Bounds from concavity in the infinite-U Hubbard model on the zigzag ladder at n = 7/8

Spin-½ electrons move on an infinite one-dimensional lattice, and the operators c are projected so that no site is doubly occupied. The bonds are of two types:
  α (first neighbours): j–(j+1), with t = −1
  β (second neighbours): j–(j+2), with t = 0.5
Each site has four bonds.

  H = −Σ_bonds t T_ij,

with T_ij = Σ_σ (c†_iσ c_jσ + h.c.) and n_i = n_i↑ + n_i↓. There are n = 7/8 electrons per site, and e is the ground-state energy per site. Let x = 0.5 be the hopping on the β bonds. What do energy bounds at other values of x prove about w = ⟨∂H/∂x⟩ per site, in any ground state at x = 0.5?

Bounds on e and w are rounded outwards (lower ones down, upper ones up), and a tiny safety margin can shift even round values. Gaps come from the printed numbers.

Here w = −⟨T_ij on β bonds⟩, averaged over equivalent terms. The ground state at x = 0.5 is a trial state at any other x, so e(x) ≤ e(0.5) + (x − 0.5)w. A lower bound at a larger x therefore limits w from below, and one at a smaller x from above.

Lower bounds come from Anderson's argument. In a symmetry-averaged state equivalent terms have equal means, so one cell of H − μ Σ n_i has the same mean as any cluster operator h with the same total coefficient for each type of term. That mean is at least the lowest level of h over all particle numbers. The coefficients are optimized on the sites 0 1 2 3 4, and then on 0 1 2 3 4 5 6 7 8 9, there with T_ij and S_i·S_j allowed on further pairs (S_i the spin at i), in 13 s a point. Upper bounds are from matrix-product states of bond dimension up to 56. The gap between the two is given relative to the energy that the upper bound gains over uncorrelated sites, filled at random. These have energy 0.

At x = 0.5, with sites numbered from 1 as listed, the coefficients on five sites, at μ = 2.65, round to
  h = 0.5(T_12 + T_45)/2 + 0.5(T_23 + T_34)/2 − 0.25(T_13 + T_35)/2 − 0.25 T_24 − 0.66(n_1 + n_5)/2 − 1.33(n_2 + n_4)/2 − 0.66 n_3.
With 0, 1, 2, … electrons the lowest levels are about 0.00, −1.26, −2.09, −2.47, −2.649, −2.650. The proved minimum gives e ≥ −2.6501 + 2.65 × 0.875 ≥ −0.3314. A separate certificate, not shown, has less rounded coefficients, and its own minimum over all particle numbers gives −0.3308.

At x = 1, the coefficients on five sites, at μ = 3.46, round to
  h = 0.5(T_12 + T_45)/2 + 0.5(T_23 + T_34)/2 − 0.5(T_13 + T_35)/2 − 0.5 T_24 − 0.87(n_1 + n_5)/2 − 1.73(n_2 + n_4)/2 − 0.86 n_3.
The levels are about 0.00, −1.67, −2.76, −3.21, −3.461, −3.460. The proved minimum gives e ≥ −3.4609 + 3.46 × 0.875 = −0.4334. A separate certificate with less rounded coefficients gives −0.4331.

The table's other lower bounds, including all those on 10 sites, come from separate certificates that are not shown. Unless stated otherwise, what follows uses the better lower bound in each row.
x | lower bound, 5 sites | lower bound, 10 sites | upper bound | gap
0 | −0.2501 | −0.2466 | – | –
0.125 | −0.2671 | −0.2600 | – | –
0.25 | −0.2865 | −0.2758 | −0.2701 | 2.1%
0.375 | −0.3078 | −0.2934 | – | –
0.5 | −0.3308 | −0.3127 | −0.3039 | 2.9%
0.75 | −0.3803 | −0.3553 | – | –
1 | −0.4331 | −0.4020 | −0.3861 | 4.1%
1.5 | −0.5451 | −0.5043 | – | –
2 | −0.6636 | −0.6147 | – | –

The chords from x = 0.5 are:
  to 0: w ≤ (−0.3039 + 0.2466)/0.5 ≤ −0.114
  to 0.125: w ≤ (−0.3039 + 0.2600)/0.375 ≤ −0.117
  to 0.25: w ≤ (−0.3039 + 0.2758)/0.25 ≤ −0.112
  to 0.375: w ≤ (−0.3039 + 0.2934)/0.125 ≤ −0.084
  to 0.75: w ≥ (−0.3553 + 0.3039)/0.25 ≥ −0.206
  to 1: w ≥ (−0.4020 + 0.3039)/0.5 ≥ −0.197
  to 1.5: w ≥ (−0.5043 + 0.3039) ≥ −0.201
  to 2: w ≥ (−0.6147 + 0.3039)/1.5 ≥ −0.208
So −0.197 ≤ w ≤ −0.117, from x = 1 and 0.125. The trial state has −0.147 (uncertified). With five sites the range is −0.240 to −0.107. The short chord to 0.75 is not the best, and over so small a step the gap 0.0088 amounts to 0.035 in w.

At x = 0.25 the best chords go to 0.5 and 0: w ≥ (−0.3127 + 0.2701)/0.25 ≥ −0.171 and w ≤ (−0.2701 + 0.2466)/0.25 ≤ −0.094, against −0.122 in the trial state.
At x = 1 the best chords go to 2 and 0.375: w ≥ (−0.6147 + 0.3861) ≥ −0.229 and w ≤ (−0.3861 + 0.2934)/0.625 ≤ −0.148, against −0.180 in the trial state.
These two ranges overlap, so they do not prove that w changes at all. Concavity also fills in the table: e(0.625) is at least the average of −0.3127 and −0.3553, so at least −0.3340, and at most −0.3039 + 0.125 × (−0.117) ≤ −0.3185.